Is Seidl's plan optimal for three electrons with a softened Coulomb repulsion?

On a continuous line, the unit cells from x = 0 to 11 have constant densities ρ = A 0.15, B 0.1, C 0.25, D 0.4, E 0.5, F 0.4, G 0.2, H 0.1, J 0.15, K 0.3, L 0.45. Pairs at distance d repel with w = 1/√(d² + 42.25). V is the least mean repulsion of any plan, a joint distribution of the 3 positions with density ρ.

Bounds on V are rounded outwards (lower ones down, upper ones up), and percentages come from the printed numbers. Numbers after “at least” are rounded down, and those after “within” up, as is the constant κ.

With ∫xρ = 17.6 and ∫x²ρ = 130.80, the mean d² of a pair is at most (130.80 − 309.76/3) ≈ 27.5, which would need a fixed centre of mass. As w is falling and convex in d², V ≥ 0.359.

The running totals of ρ are 0.15, 0.25, 0.5, 0.9, 1.4, 1.8, 2, 2.1, 2.25, 2.55, 3. Seidl's plan puts particles where they reach t, t + 1 and t + 2, for t uniform in (0, 1), moving linearly through
t | positions | repulsion, at the unrounded positions
0 | 0, 4.2, 7 | 0.375
0.1 | 0.67, 4.4, 8 | 0.370
0.15 | 1, 4.5, 8.33 | 0.370
0.25 | 2, 4.7, 9 | 0.375
0.4 | 2.6, 5, 9.5 | 0.376
0.5 | 3, 5.25, 9.83 | 0.377
0.55 | 3.13, 5.38, 10 | 0.376
0.8 | 3.75, 6, 10.56 | 0.378
0.9 | 4, 6.5, 10.78 | 0.379
1 | 4.2, 7, 11 | 0.379
Integrating over t gives V ≤ 0.37582912. The plan would be optimal if w were convex in d, but w is concave below d ≈ 4.60. The tangent at d = 8.27 stays under w down to 0, and using it on that stretch makes w convex and gives V ≥ 0.36287422. The two differ because neighbours come within 2.25.

A plan on cell centres becomes a continuous one, with the same distances, when all particles slide together across their cells. This one gives V ≤ 0.37329:
probability | cells | d | repulsion, rounded
0.05 | AFJ | 5, 8, 3 | 0.12194 + 0.09701 + 0.13969 = 0.35864
0.1 | AGH | 6, 7, 1 | 0.11305 + 0.10468 + 0.15206 = 0.36979
0.1 | BGJ | 5, 7, 2 | 0.12194 + 0.10468 + 0.14704 = 0.37366
0.25 | CFK | 3, 7, 4 | 0.13969 + 0.10468 + 0.13102 = 0.37539
0.05 | DEK | 1, 6, 5 | 0.15206 + 0.11305 + 0.12194 = 0.38705
0.25 | DEL | 1, 7, 6 | 0.15206 + 0.10468 + 0.11305 = 0.36979
0.1 | DFL | 2, 7, 5 | 0.14704 + 0.10468 + 0.12194 = 0.37366
0.1 | EEL | 0, 6, 6 | 0.15385 + 0.11305 + 0.11305 = 0.37995

For a lower bound, take any plan and round each coordinate up or down at random, independently and without bias, to a mesh of spacing h. That adds a variance of h²/6 on average, so if w″ ≤ κ the repulsion rises by at most κh²/6 for each pair, or κh²/2 in all. Here w″ peaks at d² = 63.375, and κ = 0.000737 suffices. Whatever the plan, each cell's weight goes equally to its ends, giving node occupations m. So for any potential u on the nodes, the rounded plan costs at least the mesh bound, Σmu + min(repulsion − Σu), minimized over all their configurations. For h = 1, with an optimal u rounded:
x = 0, 1, 2, 3, 4, 5, 6, 7, 8, 9, 10, 11: m = 0.075, 0.125, 0.175, 0.325, 0.45, 0.45, 0.3, 0.15, 0.125, 0.225, 0.375, 0.225; u = 0, 0.01657, 0.03332, 0.05034, 0.06318, 0.06976, 0.07106, 0.06718, 0.05719, 0.04216, 0.02472, 0.00799
Rounded down, Σmu is 0.143183 and the minimum is 0.228848, with particles at 1, 7 and 8.

Finer meshes, with upper bounds from sliding plans across cells of side h (the best of which stands for V in gap/V), give
h | nodes | mesh bound | κh²/2, rounded up | V ≥ | V ≤ | gap/V | time
1 | 12 | 0.37203 | 0.00037 | 0.37166 | 0.37329 | 0.44% | 0.01 s
1/2 | 23 | 0.37246 | 0.00010 | 0.37236 | 0.37277 | 0.11% | 0.01 s
1/4 | 45 | 0.372571 | 0.000024 | 0.372547 | 0.372647 | 0.027% | 0.03 s
1/8 | 89 | 0.3725979 | 0.0000058 | 0.3725921 | 0.3726168 | 0.0066% | 0.08 s
1/16 | 177 | 0.3726049 | 0.0000015 | 0.3726034 | 0.3726098 | 0.0017% | 0.4 s
1/32 | 353 | 0.37260683 | 0.00000036 | 0.37260647 | 0.37260802 | 0.00042% | 3 s

In the finest mesh plan, particles can coincide, and the centre of mass has variance 0.24, against 0.96 in Seidl's. A particle's mean distance to its nearest neighbour, by its cell, is (uncertified)
cell | A | B | C | D | E | F | G | H | J | K | L
Seidl's plan | 3.85 | 3.10 | 2.46 | 2.28 | 2.91 | 2.27 | 2.51 | 3.20 | 3.95 | 4.48 | 4.45
mesh plan | 6.12 | 4.53 | 3.06 | 1.31 | 0.72 | 2.72 | 1.42 | 0.75 | 2.35 | 4.00 | 5.85

The best of these bounds are 0.37260647 ≤ V ≤ 0.37260802, so Seidl's plan is too high by at least 0.86%. Changing the range in w = 1/√(d² + s), and taking the better of the mesh h = 1/16 and the bounds from Seidl's plan:
s | V ≥ | V ≤ | Seidl's plan | which is
4 | 0.655128 | 0.655175 | 0.655175 | within 0.0072%, but not proved optimal
16 | 0.50229 | 0.50232 | 0.50399 | too high by at least 0.33%
110.25 | 0.258181 | 0.258185 | 0.259847 | too high by at least 0.64%
380.25 | 0.148766 | 0.148768 | 0.149188 | too high by at least 0.28%